Entropy of a four-state model with exclusions on the square lattice

Each site of the infinite square lattice is in one of the states a, b, c, d. Nearest neighbours may not form the pairs ad, bb, cc or dd, in either order. All allowed configurations have weight 1. Bound κ = lim Z^(1/N), where Z sums these weights on a rectangle of N sites with free boundaries. The entropy per site is ln κ.

Bounds are rounded outwards (lower ones down, upper ones up). Gaps and percentages come from the printed numbers.

Let λₙ and μₙ be the growth factors of Z per row on an open strip and on a cylinder, with rows of n sites. Building Z column by column instead uses a matrix S that is symmetric, because the weights are mirror symmetric. Rayleigh's principle for S, with half of a strip as trial vector, gives κ^(n−m) ≥ λₙ/λₘ for odd m < n, and tr Sⁿ gives κⁿ ≤ μₙ for even n (Calkin–Wilf).

Each growth factor is the top eigenvalue of a transfer matrix T. Rows equivalent under spatial symmetry or exchanging b with c form one class. Entry (i, j) sums the weights of all rows of class j that can follow one of class i. Rows that are forbidden, or that nothing can follow, are left out.

Strip of 1, on a, b, d: T = [1 2 0; 1 1 1; 0 2 0] has the characteristic factor x³ − 2x² − 3x + 2, so λ₁ ≈ 2.8136.
Strip of 2, on aa, ab, bc, bd: T = [1 4 2 0; 1 3 1 2; 1 2 1 2; 0 2 1 2] has the characteristic factor x⁴ − 7x³ + 3x² + 11x − 4, so λ₂ ≈ 6.2557. Closing it changes nothing, so μ₂ = λ₂.
Strip of 3, on aaa, aab, aba, abc, abd, bab, bac, bcb, bcd, bdb, bdc, dbd: T = [1 4 2 4 0 2 2 2 0 0 0 0; 1 3 2 3 2 1 1 1 2 0 0 0; 1 4 1 2 0 2 2 1 0 2 2 0; 1 3 1 2 1 1 1 1 1 1 1 0; 0 2 0 1 0 2 2 1 0 2 2 0; 1 2 2 2 4 1 0 1 2 0 0 2; 1 2 2 2 4 0 1 0 2 0 0 2; 1 2 1 2 2 1 0 1 2 1 0 1; 0 2 0 1 0 1 1 1 1 1 1 0; 0 0 2 2 4 0 0 1 2 0 0 2; 0 0 2 2 4 0 0 0 2 0 0 2; 0 0 0 0 0 2 2 1 0 2 2 0] maps (52, 45, 49, 39, 32, 44, 41, 37, 24, 31, 28, 23) to (730, 636, 684, 551, 454, 621, 581, 516, 334, 435, 398, 325), so 334/24 ≤ λ₃ ≤ 398/28. Numerically, λ₃ ≈ 14.088.
Cylinder of 3, on aaa, aab, abc, bcd: T = [1 6 6 0; 1 5 4 2; 1 4 3 2; 0 2 2 2] has the characteristic factor x⁴ − 11x³ + 5x² + 19x − 2, so μ₃ ≈ 10.341.
Cylinder of 4, on aaaa, aaab, aabc, abab, abac, abcb, abdb, abdc, bcbc, bcbd, bdbd, bdcd: T = [1 8 8 4 4 8 0 0 2 0 0 0; 1 7 6 3 3 5 2 2 1 2 0 0; 1 6 5 2 2 4 2 2 1 2 0 0; 1 6 4 3 2 4 4 4 1 2 2 2; 1 6 4 2 3 2 4 4 0 2 2 2; 1 5 4 2 1 4 3 2 1 3 1 1; 0 2 2 2 2 3 4 4 1 2 2 2; 0 2 2 2 2 2 4 4 0 2 2 2; 1 4 4 2 0 4 4 0 1 4 2 0; 0 2 2 1 1 3 2 2 1 3 1 1; 0 0 0 2 2 2 4 4 1 2 2 2; 0 0 0 2 2 2 4 4 0 2 2 2] maps (54, 47, 39, 48, 43, 38, 33, 30, 35, 24, 25, 24) to (1480, 1289, 1074, 1307, 1191, 1051, 901, 828, 959, 659, 691, 656), so 1307/48 ≤ μ₄ ≤ 1191/43. Numerically, μ₄ ≈ 27.481.

Each eigenvalue lies between a Rayleigh quotient and the largest ratio (Tv)ᵢ/vᵢ of a positive vector (Collatz–Wielandt), and what follows uses those enclosures unrounded, or the exact values. The table takes the best m, and gives the least gap so far in ln κ over the entropy, Δ ≈ 0.815 per site. The time at n = 5 includes finding μ₅.
n | m | κ ≥ | κ ≤ | gap/Δ | time
2 | 1 | 2.2233 | 2.5012 | 14% | <0.01 s
3 | 1 | 2.2376 | – | 14% | <0.01 s
4 | 3 | 2.2567 | 2.2896 | 1.8% | <0.01 s
5 | 3 | 2.2573 | – | 1.7% | 0.02 s
6 | 5 | 2.2583 | 2.2656 | 0.40% | 0.08 s
7 | 5 | 2.2583 | – | 0.40% | 0.07 s
8 | 7 | 2.2584 | 2.2605 | 0.11% | 2 s
9 | 7 | 2.2584 | – | 0.11% | 1 s

Parity matters here: μ₃^(1/3) = 2.179 is below κ.

Altogether 2.2584 ≤ κ ≤ 2.2605, so 0.81465 ≤ ln κ ≤ 0.81559. Averaging each interaction independently, like Pauling, gives κ ≈ 4 × (11/16)² = 1.8906, whose logarithm lies 22% of Δ below the lower bound.